Proving the ground-state spin of a dimer of face-sharing t₂g ions with eight electrons as the crystal field varies

The cluster has six orbitals and eight electrons, with model parameters in eV:
- ion A: orbitals a, e and e′ at ε = 0, with a raised by 0.3; U = 3, J = 0.7
- ion B: orbitals a, e and e′ at ε = −0.5, with a raised by 0.3; U = 3, J = 0.7
Each atom has Σ εᵢnᵢ + U Σ nᵢ↑nᵢ↓, plus Kanamori's (U − 5J/2)nᵢnⱼ − 2J Sᵢ·Sⱼ + J(c†ᵢ↑c†ᵢ↓cⱼ↓cⱼ↑ + h.c.) for each pair of its orbitals. The hopping −t Σσ (c†ᵢσ cⱼσ + h.c.) has t = 1.4 for A(a)–B(a); t = −0.35 for A(e)–B(e) and A(e′)–B(e′).

Let H(λ) be this Hamiltonian with λ eV added to the levels of A(e′) and B(e′). E(S) is the finite model's lowest energy with eight electrons and total spin S. Which spin is lowest at each point of 0 ≤ λ ≤ 4?

Lower bounds are rounded down, intervals where the spin is proved are rounded inwards, and those that contain a crossing outwards. Percentages come from the printed intervals.

Values on a grid prove nothing in between, but each E is a minimum of functions linear in λ, and so is concave. It therefore lies above the chord through any two lower bounds, between their points, and below the straight line ⟨H(λ)⟩ of any one trial state, whose slope is that state's occupation of the raised orbitals. The lower bounds below come from verified Cholesky factorizations (the numbers of multiplets are 105 for S = 0 and 105 for S = 1; 0.2 s in all), and the lines from the lowest state at each point, rounded upwards.

λ | E(0) ≥ | line above E(0) | E(1) ≥ | line above E(1) | other spins ≥
0 | 14.8889 | 14.889 + 2.9963λ | 14.7100 | 14.7101 + 2.994λ | 15.2805
0.2 | 15.3163 | 14.9137 + 2.0135λ | 15.3087 | 14.7102 + 2.9928λ | 15.6805
0.5 | 15.9183 | 14.9166 + 2.0038λ | 16.1852 | 15.1853 + 2.0001λ | 16.2805
2 | 18.9190 | 14.9251 + 1.997λ | 19.1853 | 15.1853 + 2.0001λ | 19.2805
2.5 | 19.9153 | 14.9557 + 1.9839λ | 19.9946 | 17.375 + 1.0479λ | 20.2805
2.6 | 20.1132 | 14.9808 + 1.9741λ | 20.0992 | 17.383 + 1.0448λ | 20.4805
3 | 20.8121 | 18.3586 + 0.8179λ | 20.5150 | 17.4105 + 1.0349λ | 21.2805
3.35 | 20.9037 | 20.5141 + 0.1164λ | 20.8761 | 17.43 + 1.0287λ | 21.9805
4 | 20.9580 | 20.7014 + 0.0642λ | 21.5420 | 17.4585 + 1.0209λ | 23.2805

The lines above E(0) from λ = 0.5 and 2 meet at λ ≈ 1.250, at a height of 17.4214. The nearest rival chord, under E(1), is at 17.6853 there and clears both ends too, so S = 0 on that whole interval. Between λ = 3.35 and 4, the chord under E(0) minus the line 17.43 + 1.0287λ above E(1) goes from 0.027555 to −0.5868, which gives S = 1 from 3.35 up to 3.3791. Between λ = 4 and 3.35, the chord under E(1) minus the line 20.7014 + 0.0642λ above E(0) goes from 0.5838 to −0.04037, which gives S = 0 from 4 down to 3.393. The points were chosen one at a time, each near the middle of a long stretch that was still open. Using every interval's chords and the lines from its two ends, they decide this much:

point added | proved | share of the range left open
0 and 4 | S = 1 on (0, 0.12); S = 0 on (3.65, 4) | 88%
2 | S = 1 on (0, 0.18); S = 0 on (0.9, 2.32) and (3.48, 4) | 47%
3 | S = 1 on (0, 0.18) and (2.66, 3.33); S = 0 on (0.9, 2.39) and (3.4, 4) | 27%
0.5 | S = 1 on (0, 0.19) and (2.66, 3.33); S = 0 on (0.22, 2.39) and (3.4, 4) | 9.3%
2.5 | S = 1 on (0, 0.19) and (2.61, 3.33); S = 0 on (0.22, 2.58) and (3.4, 4) | 3.3%
3.35 | S = 1 on (0, 0.191) and (2.607, 3.379); S = 0 on (0.219, 2.583) and (3.381, 4) | 1.4%
0.2 | S = 1 on (0, 0.207) and (2.607, 3.379); S = 0 on (0.209, 2.583) and (3.381, 4) | 0.70%
2.6 | S = 1 on (0, 0.2076) and (2.5854, 3.3791); S = 0 on (0.2085, 2.5846) and (3.3808, 4) | 0.085%

The triplet and the singlet cross somewhere in 0.2076 ≤ λ ≤ 0.2085. At λ = 0.2 their lines' slopes are 2.9928 and 2.0135, so raising λ favours the singlet. The singlet and the triplet cross somewhere in 2.5846 ≤ λ ≤ 2.5854. At λ = 2.6 their lines' slopes are 1.9741 and 1.0448, so raising λ favours the triplet. The triplet and the singlet cross somewhere in 3.3791 ≤ λ ≤ 3.3808. At λ = 3.35 their lines' slopes are 1.0287 and 0.1164, so raising λ favours the singlet.